Slowest relaxation of exchange of quanta between equally spaced levels

N particles react by
A + C ⇌ 2B, k = 4 forward, 3 back
A + D ⇌ B + C, k = 1 forward, 3 back
B + D ⇌ 2C, k = 1 forward, 4 back
at rates k·nn′/N, or k·n(n − 1)/N for like reactants. Bound the master equation's least nonzero decay rate Δ, over all compositions, as N → ∞.

All bounds are rounded outwards (lower ones down, upper ones up). The percentage width comes from the printed bounds.

Write dp/dt = −Hp/N. Detailed balance holds at A:B:C:D = 3:2:1:2, so H is similar to a sum of positive terms hᵢⱼ, one for each pair of particles. It conserves n(B) + 2n(C) + 3n(D). Two particles: H = [[4,−6], [−4,6]] on AC,BB; H = [[1,−3], [−1,3]] on AD,BC; H = [[1,−8], [−1,8]] on BD,CC; and H = 0 on any other pair. So a pair term has norm 10.

Upper bounds. The fractions obey a′ = −4ac − ad + 3b² + 3bc, b′ = 8ac + ad − 6b² − 3bc − bd + 4c², c′ = −4ac + ad + 3b² − 3bc + 2bd − 8c², d′ = −ad + 3bc − bd + 4c². Near an equilibrium, linear observables are eigenfunctions up to an error of order 1/√N, so each nonzero eigenvalue x of the linearized dynamics is at least Δ. Among the species present, its matrix is minus the Jacobian. For absent species it is instead minus the rate matrix of one such particle in that background, which counts as lost when a reaction leaves two of them. A search for equilibria with low x gave these examples. By composition A:B:C:D,
1:0:0:0 has [[0,0,0,0], [0,0,0,0], [0,0,4,0], [0,0,0,1]], x²(x − 1)(x − 4) = 0, so Δ ≤ 1.
0:0:0:1 has [[1,0,0,0], [0,1,0,0], [0,0,0,0], [0,0,0,0]], x²(x − 1)² = 0, so Δ ≤ 1.
324:36:3:1 has [[13,−225,1188,324], [−25,442,−2508,−288], [11,−209,1452,−396], [1,−8,−132,360]]/364, x²(132496x² − 825188x + 755161) = 0, so Δ ≤ 1.115.
3:2:1:2 has [[6,−15,6,3], [−10,29,−26,−1], [2,−13,34,−7], [2,−1,−14,5]]/8, x²(4x² − 37x + 69) = 0, so Δ ≤ (37 − √265)/8 ≤ 2.591.
3:4:4:16 has [[32,−36,0,3], [−48,76,−44,1], [0,−44,88,−11], [16,4,−44,7]]/27, x²(81x² − 609x + 1012) = 0, so Δ ≤ 2.480.

Lower bounds. H² sums products of pair terms that coincide (≥ 0), share one particle (T) or are disjoint (R ≥ 0). If T + tR ≥ κH for n particles and some fixed t, averaging over the n-subsets of N particles gives T + tR(n − 3)/(N − 3) ≥ κH(N − 2)/(n − 2). For large N the left side is at most H², so Δ ≥ κ/(n − 2). For n = 3, κ is the least generalized eigenvalue away from the zero mode. On the classes of connected states on which H acts:
AAC,ABB: H = [[8,−6], [−8,6]], T = [[32,−24], [−32,24]], κ = 4
AAD,ABC,BBB: H = [[2,−3,0], [−2,7,−18], [0,−4,18]], T = [[2,−15,54], [−10,75,−270], [8,−60,216]], κ(κ − 13) = 0, κ = 0
ABD,ACC,BBC: H = [[2,−8,−6], [−1,16,−6], [−1,−8,12]], T = [[5,−24,−12], [−3,160,−102], [−2,−136,114]], 3κ² − 44κ + 91 = 0, κ = (22 − √211)/3
ACD,BBD,BCC: H = [[5,−6,−6], [−4,8,−8], [−1,−2,14]], T = [[11,−6,−42], [−4,26,−80], [−7,−20,122]], 8κ² − 85κ + 131 = 0, κ = (85 − 3√337)/16
ADD,BCD,CCC: H = [[2,−3,0], [−2,4,−24], [0,−1,24]], T = [[2,−6,72], [−4,25,−456], [2,−19,384]], κ² − 17κ + 13 = 0, κ = (17 − √237)/2
BDD,CCD: H = [[2,−8], [−2,8]], T = [[2,−8], [−2,8]], κ = 1
That proves nothing.
For n = 4, t = 1, κ is the least generalized eigenvalue away from the zero mode. On the classes of connected states on which H acts:
AAAC,AABB: H = [[12,−6], [−12,6]], T + R = [[96,−48], [−96,48]], κ = 8
AAAD,AABC,ABBB: H = [[3,−3,0], [−3,11,−18], [0,−8,18]], T + R = [[6,−30,54], [−30,182,−342], [24,−152,288]], κ² − 18κ + 8 = 0, κ = 9 − √73
AABD,AACC,ABBC,BBBB: H = [[3,−8,−6,0], [−1,24,−6,0], [−2,−16,16,−36], [0,0,−4,36]], T + R = [[12,−48,−42,216], [−6,448,−174,216], [−14,−464,384,−1512], [8,64,−168,1080]], 2κ³ − 108κ² + 1503κ − 3810 = 0, κ = 3.247
AACD,ABBD,ABCC,BBBC: H = [[10,−6,−6,0], [−8,9,−8,−9], [−2,−2,22,−18], [0,−1,−8,27]], T + R = [[72,−42,−120,162], [−56,72,−56,−144], [−40,−14,480,−684], [24,−16,−304,666]], 29κ³ − 1273κ² + 14468κ − 48072 = 0, κ = 6.410
AADD,ABCD,ACCC,BBBD,BBCC: H = [[4,−3,0,0,0], [−4,9,−24,−18,−12], [0,−1,36,0,−6], [0,−4,0,21,−8], [0,−1,−12,−3,26]], T + R = [[12,−27,72,54,36], [−36,136,−720,−324,−84], [4,−30,1056,36,−300], [16,−72,192,330,−256], [4,−7,−600,−96,604]], 40κ⁴ − 2651κ³ + 56305κ² − 419246κ + 537744 = 0, κ = 1.602
ABDD,ACCD,BBCD,BCCC: H = [[4,−8,−6,0], [−2,17,−6,−9], [−2,−8,14,−24], [0,−1,−2,33]], T + R = [[18,−48,−36,216], [−12,206,−96,−270], [−12,−128,202,−840], [6,−30,−70,894]], 35κ³ − 1583κ² + 18935κ − 52974 = 0, κ = 4.041
ACDD,BBDD,BCCD,CCCC: H = [[6,−6,−6,0], [−4,10,−8,0], [−2,−4,15,−48], [0,0,−1,48]], T + R = [[24,−12,−54,288], [−8,60,−104,384], [−18,−52,212,−2592], [2,4,−54,1920]], 3κ³ − 162κ² + 1750κ − 4324 = 0, κ = 3.577
ADDD,BCDD,CCCD: H = [[3,−3,0], [−3,5,−24], [0,−2,24]], T + R = [[6,−12,72], [−12,52,−480], [6,−40,408]], κ² − 19κ + 28 = 0, κ = (19 − √249)/2
BDDD,CCDD: H = [[3,−8], [−3,8]], T + R = [[6,−16], [−6,16]], κ = 2
So Δ ≥ 0.227.

Lower bounds on Δ as n grows. Knabe's version uses only the n-particle gap ε and the pair term's norm, and the other columns are κ/(n − 2):
n | largest matrix | gap ε of H ≥ | Knabe (ε − 10)/(n − 2) | t = 0 | t = 1 | t = 100 | seconds
3 | 3 | 4.321 | none | none | none | none | 0.02
4 | 5 | 4.864 | none | 0.227 | 0.227 | 0.227 | 0.08
5 | 6 | 5.528 | none | 0.365 | 0.365 | 0.365 | 0.1
7 | 10 | 7.06 | none | 0.526 | 0.526 | 0.526 | 0.1
10 | 18 | 9.622 | none | 0.654 | 0.654 | 0.654 | 0.2
15 | 36 | 14.2 | 21/65 | 0.760 | 0.760 | 0.760 | 0.4
25 | 91 | 23.79 | 0.599 | 0.839 | 0.839 | 0.839 | 1

So 0.839 ≤ Δ ≤ 1, a width of 16% of the upper bound. A worst state (uncertified) at n = 25, t = 100 has mean composition 3:≈0:2:95%, against 0:0:0:100% for the nearest tied best equilibrium above.